The vertical singlet–triplet gap of biuret, by partitioning

Biuret, C₂H₅N₃O₂, has the SMILES NC(=O)NC(N)=O, whose order numbers its heavy atoms. It is held planar, with these (y, z) in Å: N1 (−0.80, 2.09), C2 (0.04, 1.01), O3 (1.26, 1.13), N4 (−0.62, −0.22), C5 (−0.07, −1.52), N6 (1.28, −1.58), O7 (−0.83, −2.48), H on N1 (−1.80, 2.04), H on N1 (−0.36, 3.00), H on N6 (1.71, −2.49), H on N6 (1.83, −0.72). The other hydrogens lie on the outer bisectors, with N–H = 1.01 Å. Ĥ is the Coulomb Hamiltonian of 10 π electrons (44 more are frozen) in 7 orbitals: π₁² π₂² π₃² π₄² π₅² of Hartree–Fock (RHF) in cc-pVDZ, and the 2 virtual π combinations closest to the STO-3G space. Its rounded integrals define a finite-basis problem, not the continuum one. Energies are in mEh, with totals counted from E(RHF) = −391.821 Eh. The Fock levels are π₁ −641, π₂ −571 (24% on C5), π₃ −439 (54% on N1), π₄ −432 (57% on N4), π₅ −405 (49% on N6), π₆ 252 (40% on C2) and π₇ 343 (38% on C5). Percentages are uncertified weights of orbitals on atoms and, below, of vectors in excitations i → a of the RHF determinant (only the largest are listed). The active orbitals are then relaxed to minimize the mean energy of the two states below (CASSCF), and keep their names.

Bound G = E(triplet) − E(singlet) between the lowest states of each spin in these orbitals (labels in Cs), from growing sets of perturbatively selected configurations. Bounds are rounded outwards. Widths are taken from the printed bounds; other table entries, intermediate steps and diagnostics use unrounded values.

As an exception, the bounds on G come from the printed bounds on the two energies. The Ritz bound U is rounded up.

Each set starts from the heaviest configuration in its spin's lowest state, as found by an untimed diagonalization. The kept configurations give a Ritz bound U, with residual r. Replacing Ĥ's block among the others by anything smaller gives a lower bound, as a small Schur complement. Two choices are a flat floor q, and a scaled diagonal U + κ(D − U), with D each configuration's mean energy. The best q and κ are found from that whole block, and proved by Cholesky factorizations. For small r, the scaled bound is usually about U − e₂/κ, where e₂ = Σr²/(D − U) is the second-order correction.

The singlet (196 ¹A′ states) starts from RHF's occupations. Its largest second-order terms are 4.00 (π₁ π₂ → π₆ π₇), 3.35 (π₃² → π₆²) and 2.69 (π₃² → π₆ π₇). With a residual norm of 214.98 and q = 342, the flat bound is 173.48 − √(168.52² + 214.98²) ≈ −99.7.
kept | ms | U | ‖r‖ | q | flat bound | e₂ | κ | scaled bound | state that limits κ
1 | 6 | 5.0 | 215 | 342 | −99.7 | 35.8 | 0.45 | −65.9 | 27% π₅² → π₆ π₇
4 | 6 | −1.9 | 199 | 343 | −97.1 | 30.5 | 0.46 | −63.7 | 26% π₅² → π₆ π₇
9 | 6 | −13.9 | 165 | 345 | −82.9 | 21.3 | 0.50 | −55.8 | 33% π₅ → π₆
23 | 5 | −26.7 | 114 | 360 | −65.4 | 10.3 | 0.54 | −47.3 | 18% π₅ → π₆
47 | 7 | −35.8 | 58.3 | 434 | −44.5 | 2.20 | 0.64 | −39.8 | 6.7% π₂ π₃ π₅ → π₆² π₇
88 | 9 | −37.96 | 24.2 | 1046 | −38.55 | 0.290 | 0.66 | −38.44 | 7.9% π₄² π₅ → π₆² π₇
With 47 kept, the scaled bound is 1.5 under the uncertified −38.289, and the flat one 6.2. Plain U − e₂ is no bound: with 1 kept it gives −30.8, above that −38.289.

The triplet (210 ³A′ states) starts from π₅ → π₆. Left outside is a state that is 58% π₃ → π₆, too low for a useful κ. With a residual norm of 282.05 and q = 310, the flat bound is 365.75 − √(55.75² + 282.05²) ≈ 78.2.
kept | ms | U | ‖r‖ | q | flat bound | e₂ | κ | scaled bound | state that limits κ
1 | 3 | 421.6 | 282 | 310 | 78.2 | – | – | – | 58% π₃ → π₆
4 | 7 | 266.8 | 183 | 381 | 128.9 | 36.8 | 0.31 | 176.3 | 43% π₂ → π₆
12 | 7 | 242.9 | 157 | 539 | 173.5 | 21.2 | 0.46 | 199.1 | 17% π₃ π₅ → π₆²
24 | 6 | 231.9 | 128 | 604 | 188.7 | 12.1 | 0.47 | 205.5 | 16% π₃ π₅ → π₆²
50 | 8 | 224.1 | 80.8 | 698 | 207.4 | 4.86 | 0.56 | 214.2 | 14% π₂ π₃ → π₆ π₇
94 | 11 | 220.1 | 46.4 | 734 | 215.3 | 1.53 | 0.62 | 217.4 | 21% π₃ π₄ → π₆²
With 50 kept, the scaled bound is 4.1 under the uncertified 218.345, and the flat one 11. Plain U − e₂ is no bound: with 4 kept it gives 230.0, above that 218.345. Ignoring the signs outside the kept 50, as Gershgorin's discs do, would cut κ from 0.56 to −0.31.

Row by row, with the better lower bound, G lies in [73.2, 487.5], [178.2, 330.5], [213.0, 298.7], [232.2, 279.2], [250.0, 263.9] and [255.36, 258.54]. The last is [6.948, 7.036] eV, with a width of 1.2% of the uncertified |G| = 256.6 mEh. In this space the singlet is lower, as row 1 is the first to show.

Varying C5–O7 (moving its two sides rigidly), with new orbitals and about 45% kept:
C5–O7 | singlet | energy | triplet | energy | G
1.10 Å | ¹A′, 96% RHF's occupations | [−18.47, −17.97] | ³A′, 40% π₄ → π₆ | [249.7, 254.3] | [267.67, 272.77]
1.22 Å | ¹A′, 96% RHF's occupations | [−38.44, −37.96] | ³A′, 51% π₅ → π₆ | [217.4, 220.1] | [255.36, 258.54]
1.30 Å | ¹A′, 95% RHF's occupations | [−24.78, −24.31] | ³A′, 63% π₅ → π₆ | [204.7, 206.5] | [229.01, 231.28]
1.50 Å | ¹A′, 95% RHF's occupations | [48.25, 48.61] | ³A′, 81% π₅ → π₆ | [243.03, 243.62] | [194.42, 195.37]

So G falls at each step from 1.10 Å to 1.50 Å.